A one-dimensional complex A₃BC with contact forces

The real line holds three bosons A of mass 1 and charge −1, one particle B of mass 5 and charge −1 and one particle C of mass 3 and charge 4. H = Σpᵢ²/2mᵢ + Σgᵢⱼδ(xᵢ − xⱼ) over ten pairs (ħ = 1), with the charges' products g(AA) = 1, g(AB) = 1, g(AC) = −4 and g(BC) = −4. Is A₃BC stable, and where is the bottom E of its spectrum?

Decimal bounds, including those on the margin of stability, are rounded outwards (lower ones down, upper ones up). Percentages come from the printed bounds.

A pair of reduced mass μ has the cusp exp(−κ|x|), with κ = −μg: κ(AA) = −1 × 1/2 = −1/2, κ(AB) = −1 × 5/6 = −5/6, κ(AC) = 4 × 3/4 = 3 and κ(BC) = 4 × 15/8 = 15/2. So AC is bound at −½ × 3 × 4 = −6 and BC is bound at −½ × 15/2 × 4 = −15.

Hall–Post: the internal kinetic energy is the sum of the pairs' relative ones with weights (mᵢ + mⱼ)/11, and each weight divides that pair's energy. Dropping the AA and AB repulsion leaves E ≥ −3 × 6/(4/11) − 15/(8/11) = −561/8 = −70.1250.

Barta: E is at least the least Hψ/ψ of any positive ψ. The product ψ of the ten cusps cancels every δ, and decays in each gap at the rate a = Σκ of the pairs spanning it. With vᵢ = −∂ᵢ ln ψ/mᵢ, the ten orderings up to reflection have
ordering | a | v | Hψ/ψ = −Σ½mv² | probability, rounded to sum to 1
AAABC | 7/6, 10/3, 13/2, 33/2 | −7/6, −13/6, −19/6, −2, 11/2 | −761/12 | 0.0316
AAACB | 7/6, 10/3, 13/2, 5 | −7/6, −13/6, −19/6, 1/2, 1 | −131/12 | 0.1043
AABAC | 7/6, 10/3, 35/3, 33/2 | −7/6, −13/6, −5/3, −29/6, 11/2 | −2413/36 | 0.0176
AABCA | 7/6, 10/3, 35/3, 7/6 | −7/6, −13/6, −5/3, 7/2, 7/6 | −1045/36 | 0.2491
AACAB | 7/6, 10/3, 47/6, 5 | −7/6, −13/6, −3/2, 17/6, 1 | −155/12 | 0.0866
AACBA | 7/6, 10/3, 47/6, 7/6 | −7/6, −13/6, −3/2, 4/3, 7/6 | −415/36 | 0.3709
ABAAC | 7/6, 47/6, 35/3, 33/2 | −7/6, −4/3, −23/6, −29/6, 11/2 | −2503/36 | 0.0075
ABACA | 7/6, 47/6, 35/3, 7/6 | −7/6, −4/3, −23/6, 7/2, 7/6 | −1135/36 | 0.1060
ACAAB | 7/6, 35/3, 47/6, 5 | −7/6, −7/2, 23/6, 17/6, 1 | −395/12 | 0.0247
BAAAC | 5, 47/6, 35/3, 33/2 | −1, −17/6, −23/6, −29/6, 11/2 | −851/12 | 0.0017
The least value, in BAAAC, proves E ≥ −851/12 ≥ −70.9167. The probabilities go as 1/Πa, and averaging with their unrounded values gives E ≤ −21.7470.

The v need not be a gradient. Squaring ∂ᵢ + mᵢvᵢ proves E ≥ −max Σ½mv² whenever the separation speeds of two neighbours, before and after their exchange, add up to at least −2g: −2 for AA, −2 for AB, 8 for AC and 8 for BC. The optimum rounds to this, with v reversed and negated in mirror images.
ordering | v | Σ½mv²
AAABC | −0.49, −1.49, −2.49, −1.19, 3.49 | 26.14055
AAACB | −1.69, −2.69, −3.69, −1.07, 2.25 | 26.22775
AABAC | −0.23, −1.23, −0.81, −4.11, 3.19 | 26.13335
AABCA | −1.37, −2.37, −1.54, 2.68, 3.38 | 26.1617
AACAB | −2.58, −3.58, −1.63, 3.75, 1.47 | 26.15525
AACBA | −2.54, −3.54, −1.88, 1.9, 2.18 | 26.1944
ABAAC | −0.16, −0.45, −2.87, −3.87, 3.06 | 26.17135
ABACA | −1.16, −1.11, −3.94, 2.4, 3.47 | 26.1753
ACAAB | −3.47, −2.26, 3.79, 2.79, 0.74 | 26.12495
BAAAC | −0.1, −1.81, −2.81, −3.81, 2.98 | 26.18975
In AABCA, for instance, AA has 2 × (−1) = −2, AB has 0.83 − 2.83 = −2 with ABACA, BC has 4.22 + 3.78 = 8 with AACBA and CA has 0.7 + 7.3 = 8 with AABAC. Hence E ≥ −26.22775.

For an upper bound, let the rate in a gap depend freely on the two groups that it separates: a = 2 for A–A₂BC, 7.5 for B–A₃C, 13.5 for C–A₃B, 4.5 for A₂–ABC, 9.4 for AB–A₂C, 11.5 for AC–A₂B and 7.2 for BC–A₃.
ordering | probability | v | Σ½mv² | contacts Σga
AAABC | 0.0583 | −2, −2.5, −2.7, −1.26, 4.5 | 43.11 | 2 + 4.5 + 7.2 − 54 = −40.3
AAACB | 0.1050 | −2, −2.5, −2.7, −0.1, 1.5 | 14.41 | 2 + 4.5 − 28.8 − 30 = −52.3
AABAC | 0.0365 | −2, −2.5, −1.4, −2, 4.5 | 42.40 | 2 + 4.5 + 11.5 − 54 = −36
AABCA | 0.2465 | −2, −2.5, −1.4, 19/6, 2 | 27.07 | 2 + 4.5 − 46 − 8 = −47.5
AACAB | 0.0804 | −2, −2.5, −49/30, 1.9, 1.5 | 16.56 | 2 − 18 − 37.6 + 7.5 = −46.1
AACBA | 0.3016 | −2, −2.5, −49/30, 1.48, 2 | 16.60 | 2 − 18 − 37.6 + 2 = −51.6
ABAAC | 0.0175 | −2, −1.48, −2.1, −2, 4.5 | 42.06 | 2 + 9.4 + 11.5 − 54 = −31.1
ABACA | 0.1180 | −2, −1.48, −2.1, 19/6, 2 | 26.72 | 2 + 9.4 − 46 − 8 = −42.6
ACAAB | 0.0315 | −2, −19/6, 2.1, 1.9, 1.5 | 26.68 | −8 − 46 + 9.4 + 7.5 = −37.1
BAAAC | 0.0047 | −1.5, −1.9, −2.1, −2, 4.5 | 42.01 | 7.5 + 9.4 + 11.5 − 54 = −25.6
The unrounded entries give E ≤ −23.4819, and sums of 3, 8 and 24 such functions, with identical particles told apart and then symmetrized, give −23.7787, −24.1590 and −24.2992 (2.5 s).

Against E ≤ −24.2992, relative gaps are 189% for Hall–Post, 192% for Barta and 7.7% for the unrounded v, whose bound is −26.1712 (60 ms). Dropping the AA repulsion lowers that to −29.381. Dropping the AB repulsion lowers that to −31.214. Uncertified, the optimum's multipliers (and the trial state) give probability 0.219 (0.275) to AACBA, 0.224 (0.251) to AABCA and 0.125 (0.119) to ABACA, the trial state's three likeliest orderings, while ⟨δ⟩ is 0.82 (0.95) for AA, 1.34 (1.63) for AB, 2.52 (2.26) for AC and 7.14 (7.31) for BC.

The same bound on the fragments gives thresholds of at least −23.4254 for A + A₂BC, at least −19.7731 for A₂ + ABC, −15 for BC + A₃, at least −14.6958 for B + A₃C, at least −10.8583 for AB + A₂C, −6 for AC + A₂B and 0 for C + A₃B. So A₃BC is stable, by at least 0.8738, or about 3.6% of |E|.